2 + 6 unequal charges on the sphere S² with the Yukawa repulsion exp(−2r)/r

8 classical particles lie on the unit sphere in ℝ³: 2 of kind A with charge q = 1 and 6 of kind B with charge q = 4. A pair at chord distance r has the energy qq′ times exp(−2r)/r. Enclose the lowest total energy E₀.

Bounds are rounded outwards (lower ones down, upper ones up). Unless stated otherwise, gaps come from the printed bounds.

Write exp(−2r)/r as f(t), with t = x·y = 1 − r²/2. The zonal polynomials of S² are P₁ = t, P₂ = (3t² − 1)/2, P₃ = (5t³ − 3t)/2, P₄ = (35t⁴ − 30t² + 3)/8, … By the addition theorem, Σ_ij z_i z_j P_k(t_ij) ≥ 0 for any weights z.

First take z = q. Then any h = Σ c_k P_k ≤ f with c₁, c₂, … ≥ 0 gives E₀ ≥ [676c₀ − 98h(1)]/2, as Σq = 26 and Σq² = 98. That is the Delsarte–Yudin problem for M = 338/49 ≈ 6.898 equal particles. If their low multipoles vanished, a particle's partners would have Σ t^j = M⟨t^j⟩ − 1, with the uniform average ⟨t^j⟩, that is −1, 1.2993, −1, 0.3796, … The best h of degree m touches f at the nodes t of their Gauss or Radau rule, with weights w, and proves 49 Σ w f. The table uses the unrounded t and w.
m | t (w) | f(t) | lower bound
1 | −0.170 (5.9) | 0.03069 | 8.87
2 | −1 (1.28), 0.061 (4.62) | 0.009158, 0.04709 | 11.22
3 | −0.817 (1.85), 0.126 (4.05) | 0.01159, 0.05380 | 11.719

A single h touches f at the same t for all pairs, whatever their charges. Instead give pairs of the kinds a and b their own h_ab = c_ab + Σ G_k[a, b] P_k ≤ f. If the matrices G_k are positive semidefinite, each multipole term T_k = ½ Σ_ij q_i q_j G_k[a_i, a_j] P_k(t_ij) is nonnegative, and E is a constant plus Σ_pairs qq′(f − h_ab) + Σ T_k. A certificate of degree 3, checked in interval arithmetic, is
h_AA = 0.0918 + 0.2244 P₁ + 0.1936 P₂ + 0.1367 P₃
h_AB = 0.08743 + 0.1533 P₁ + 0.1054 P₂ + 0.0439 P₃
h_BB = 0.07032 + 0.1048 P₁ + 0.0574 P₂ + 0.0141 P₃
The G_k pass an exact positivity test, with determinants 1.6×10⁻⁵, 3.5×10⁻⁶, 2.6×10⁻⁷. The constant is qq′c_ab for each pair, less ½q² Σ_k G_k[a, a] for each particle:
E₀ ≥ 1 × 0.0918 + 48 × 0.08743 + 240 × 0.07032 − 1 × 0.5547 − 48 × 0.1763 = 12.14814.

Semidefinite programs give the best certificates. The middle columns are the dual optimum's nearest shell with at least 0.05 partners, as t (partners), and are uncertified.
degree | A around A | A around B | B around B | lower bound | seconds
1 | 0.061 (1) | −0.06 (2) | −0.192 (5) | 8.92 | 0.05
2 | 0.409 (1) | 0.235 (1.49) | 0.022 (3.97) | 11.405 | 0.07
3 | 0.641 (1) | 0.388 (1.06) | 0.071 (3.64) | 12.153 | 0.09
4 | 0.641 (1) | 0.388 (1.06) | 0.071 (3.64) | 12.153 | 0.1
7 | 0.638 (0.42) | 0.397 (1.15) | 0.075 (3.51) | 12.1789 | 0.2
14 | 0.641 (0.42) | 0.396 (1.15) | 0.076 (3.5) | 12.1789 | 0.4

The best of 800 numerical descents (point group C2v) has its nearest pairs in these ranges (up to four in a row).
pairs | t (partners) | energy of all such pairs
A around A | 0.54 (1) | 0.1531
A around B | 0.44 to 0.41 (1), −0.54 (0.33), −0.67 (0.67) | 3.0202
B around B | 0.18 to 0.16 (1), 0.06 (1.33), −0.04 (1.33), −0.5 (0.33) | 9.0907
So 12.1789 ≤ E₀ ≤ 12.2640. Relative to the upper bound, the gap is 4.4% with a single h of degree 3, and with matrices 27% at degree 1, 7.0% at 2, 0.91% at 3, 0.91% at 4, 0.69% at 7 and 0.69% at 14.

From unrounded values, the last gap comes from f − h on BB pairs (41%), T₂ (14%), f − h on AB pairs (14%), f − h on AA pairs (11%) and other terms, each no larger (20% in all). In the degree-14 certificate, the top eigenvectors of G₁, G₂, …, times the charges, weight a B 2.7, 2.21, 1.28 times as much as an A, against the charge ratio 4.